Bounds on the spin states of a ligand-bridged ring of ions of spin 1, 1/2 and 1/2

The cluster has seven orbitals and 10 electrons, with model parameters in eV:
- ion A: orbitals d₁ and d₂ at ε = −1.8; U = 4, J = 0.6
- ligands L, M and P: orbital p at ε = 0; no interaction
- ions B and C: orbital d₁ at ε = 1; U = 4
Each atom has Σ εᵢnᵢ + U Σ nᵢ↑nᵢ↓, plus Kanamori's (U − 5J/2)nᵢnⱼ − 2J Sᵢ·Sⱼ + J(c†ᵢ↑c†ᵢ↓cⱼ↓cⱼ↑ + h.c.) for each pair of its orbitals. The hopping −t Σσ (c†ᵢσ cⱼσ + h.c.) has t = 0.6 for A(d₁)–L(p), B(d₁)–L(p), B(d₁)–M(p), C(d₁)–M(p), C(d₁)–P(p) and A(d₁)–P(p); t = −0.5 for L(p)–M(p), M(p)–P(p) and P(p)–L(p).

E(S) is this finite model's lowest energy with total spin S, measured from 0.6 eV, the rounded minimum without hopping. Which spin is lowest, and how much of the Hilbert space does a proof need?

Bounds are rounded outwards (lower ones down, upper ones up, after a tiny safety margin that can shift even round values). Unless stated otherwise, differences and percentages come from the printed numbers.

Write n(s) for an atom with n electrons and spin s. The atomic multiplets used below are
- A: 1(1/2) at −1.8; 2(1) at −1.4; 2(0) at −0.2; 3(1/2) at 3.6
- L, M and P: 0 for any filling
- B and C: 0(0) at 0; 1(1/2) at 1; 2(0) at 6

Sort the states of spin S into classes by the multiplet on each atom, merging classes that differ by a symmetry of the bond pattern. If a state's parts have lengths xₖ, then ⟨H⟩ ≥ Σ fₖxₖ² − 2Σ τₖₗxₖxₗ, where fₖ is class k's atomic energy and τₖₗ, for l < k, is the norm of the hopping between two classes. So this comparison matrix's lowest eigenvalue bounds E(S) from below. H also conserves the parity of the electron count in each of {A(d₁), L(p), B(d₁), M(p), C(d₁), P(p)} and A(d₂), so each parity sector can have its own matrix, and E(S) is at least the least of their bounds. Numerically a lowest state lies in (odd, odd) for S = 0, 1 and 2. There the matrix has 34 classes for S = 0, 34 classes for S = 1 and 12 classes for S = 2, of which the table lists the main ones. Hopping within a class lowers f by the amount shown.

class | A L B M C P | f | τ to earlier rows, S = 0 | τ to earlier rows, S = 1 | τ to earlier rows, S = 2 | x² at the bound, S = 1 | true weight
1 | 2(1) 2(0) 1(1/2) 2(0) 1(1/2) 2(0) | 0 | – | – | – | 0.850 | 0.892
2 | 2(0) 2(0) 1(1/2) 2(0) 1(1/2) 2(0) | 1.2 | – | – | no such state | 0.017 | <10⁻⁵
3 | 2(1) 2(0) 2(0) 2(0) 0(0) 2(0) | 4 | no such state | – | no such state | 0.002 | 0.002
4 | 3(1/2) 2(0) 1(1/2) 2(0) 0(0) 2(0) | 4 | – | – | no such state | 0.003 | 0.0004
5 | 1(1/2) 2(0) 2(0) 2(0) 1(1/2) 2(0) | 4.6 | – | – | no such state | 0.002 | 0.0005
6 | 2(1) 2(0) 1(1/2) 2(0) 2(0) 1(1/2) | 5 | 0.849 to 1, 0.735 to 5 | 0.849 to 1, 0.735 to 5 | 0.849 to 1 | 0.034 | 0.032
7 | 2(1) 2(0) 2(0) 1(1/2) 1(1/2) 2(0) | 5 | 0.849 to 1, 0.500 to 6 | 0.849 to 1, 0.849 to 3, 0.500 to 6 | 0.849 to 1, 0.500 to 6 | 0.035 | 0.035
8 | 2(1) 2(0) 2(0) 2(0) 1(1/2) 1(1/2) | 5 | 0.735 to 5, 0.500 to 6, 0.500 to 7 | 0.849 to 3, 0.735 to 5, 0.500 to 6, 0.500 to 7 | 0.500 to 6, 0.500 to 7 | 0.003 | 0.002
9 | 3(1/2) 2(0) 1(1/2) 1(1/2) 1(1/2) 2(0) | 5 | 1.04 to 4 | 1.04 to 4 | – | 0.002 | 0.0006
10 | 3(1/2) 2(0) 1(1/2) 2(0) 1(1/2) 1(1/2) | 5 | 0.849 to 1, 0.849 to 2, 0.849 to 4, 0.707 to 9, 0.500 within | 0.849 to 1, 0.849 to 2, 0.849 to 4, 0.707 to 9, 0.500 within | 0.849 to 1, 0.707 to 9, 0.500 within | 0.044 | 0.031
11 | 2(1) 2(0) 2(0) 1(1/2) 2(0) 1(1/2) | 10 | 0.600 to 6, 0.600 to 7, 0.600 to 8, 0.500 within | 0.600 to 6, 0.600 to 7, 0.600 to 8, 0.500 within | 0.600 to 6, 0.600 to 7, 0.600 to 8, 0.500 within | 0.001 | 0.0009
12 | 3(1/2) 1(1/2) 2(0) 2(0) 1(1/2) 1(1/2) | 10 | 0.600 to 6, 0.600 to 8, 0.600 to 10 | 0.600 to 6, 0.600 to 8, 0.600 to 10 | 0.600 to 6, 0.600 to 8, 0.600 to 10 | 0.001 | 0.0005
13 | 3(1/2) 2(0) 1(1/2) 1(1/2) 2(0) 1(1/2) | 10 | 0.600 to 7, 0.849 to 9, 0.600 to 10, 0.500 to 12 | 0.600 to 7, 0.849 to 9, 0.600 to 10, 0.500 to 12 | 0.600 to 7, 0.849 to 9, 0.600 to 10, 0.500 to 12 | 0.001 | 0.0005
14 | 3(1/2) 2(0) 1(1/2) 2(0) 2(0) 0(0) | 10 | 0.735 to 6, 0.849 to 10, 0.707 to 12, 0.707 to 13 | 0.735 to 6, 0.849 to 10, 0.707 to 12, 0.707 to 13 | no such state | 0.001 | 0.0003
the rest | … | … | … | … | … | 0.004 | 0.002

With their entries unrounded, the whole matrices' lowest eigenvalues are at least −0.51888, −0.53433 and −0.46812. Next, keep all states below a cut in f. Alone they give an upper bound. Keeping their coupling to the rest, whose own block is replaced by floors from its comparison matrix, gives a lower bound. For S = 1 the cuts keep 2, 5, 45, 81 and 183 of 210 states. The last row is a verified diagonalization, and the others took 1.3 s in all.

method | E(0) | E(1) | E(2)
classes by charge alone | ≥ −0.67796 | ≥ −0.67995 | ≥ −0.47005
classes by multiplet | ≥ −0.54296 | ≥ −0.55772 | ≥ −0.47005
classes by multiplet and parity | ≥ −0.51888 | ≥ −0.53433 | ≥ −0.46812
cut at 1 eV | [−0.519, 0.001] | [−0.535, 0.001] | [−0.469, 0.001]
cut at 3 eV | [−0.519, 0.001] | [−0.535, 0.001] | [−0.469, 0.001]
cut at 6 eV | [−0.51500, −0.45459] | [−0.51249, −0.45504] | [−0.46325, −0.44506]
cut at 10 eV | [−0.49152, −0.45478] | [−0.49166, −0.45519] | [−0.46325, −0.44506]
cut at 16 eV | [−0.48562, −0.48561] | [−0.48609, −0.48608] | [−0.46177, −0.46176]
all states | [−0.485613, −0.485612] | [−0.486088, −0.486087] | [−0.461768, −0.461767]

For S = 1 the multiplet bound in the sector shown misses the last row's upper end by 0.048243 eV, or 9.9% of |E(1)|, which measures the gain from hopping. Making the true state's couplings between classes all negative accounts for 4% of the unrounded slack; that part is interference around loops of classes. The ground state is a triplet, and the singlet is 0.474 to 0.476 meV higher. Given its upper bound, the rows down to the cut at 16 eV already exclude the other spins shown.

With every hopping scaled, the bound by multiplet and parity and a numerical eigenvector give these brackets.

factor | E(0) | E(1) | E(2) | width/|E(1)|
0.25 | [−0.02780, −0.02770] | [−0.02784, −0.02770] | [−0.02766, −0.02764] | 0.51%
0.5 | [−0.1156, −0.1139] | [−0.1163, −0.1140] | [−0.11302, −0.11280] | 2.0%
1.5 | [−1.386, −1.170] | [−1.462, −1.173] | [−1.076, −1.035] | 25%
2 | [−2.858, −2.209] | [−3.010, −2.214] | [−1.919, −1.792] | 36%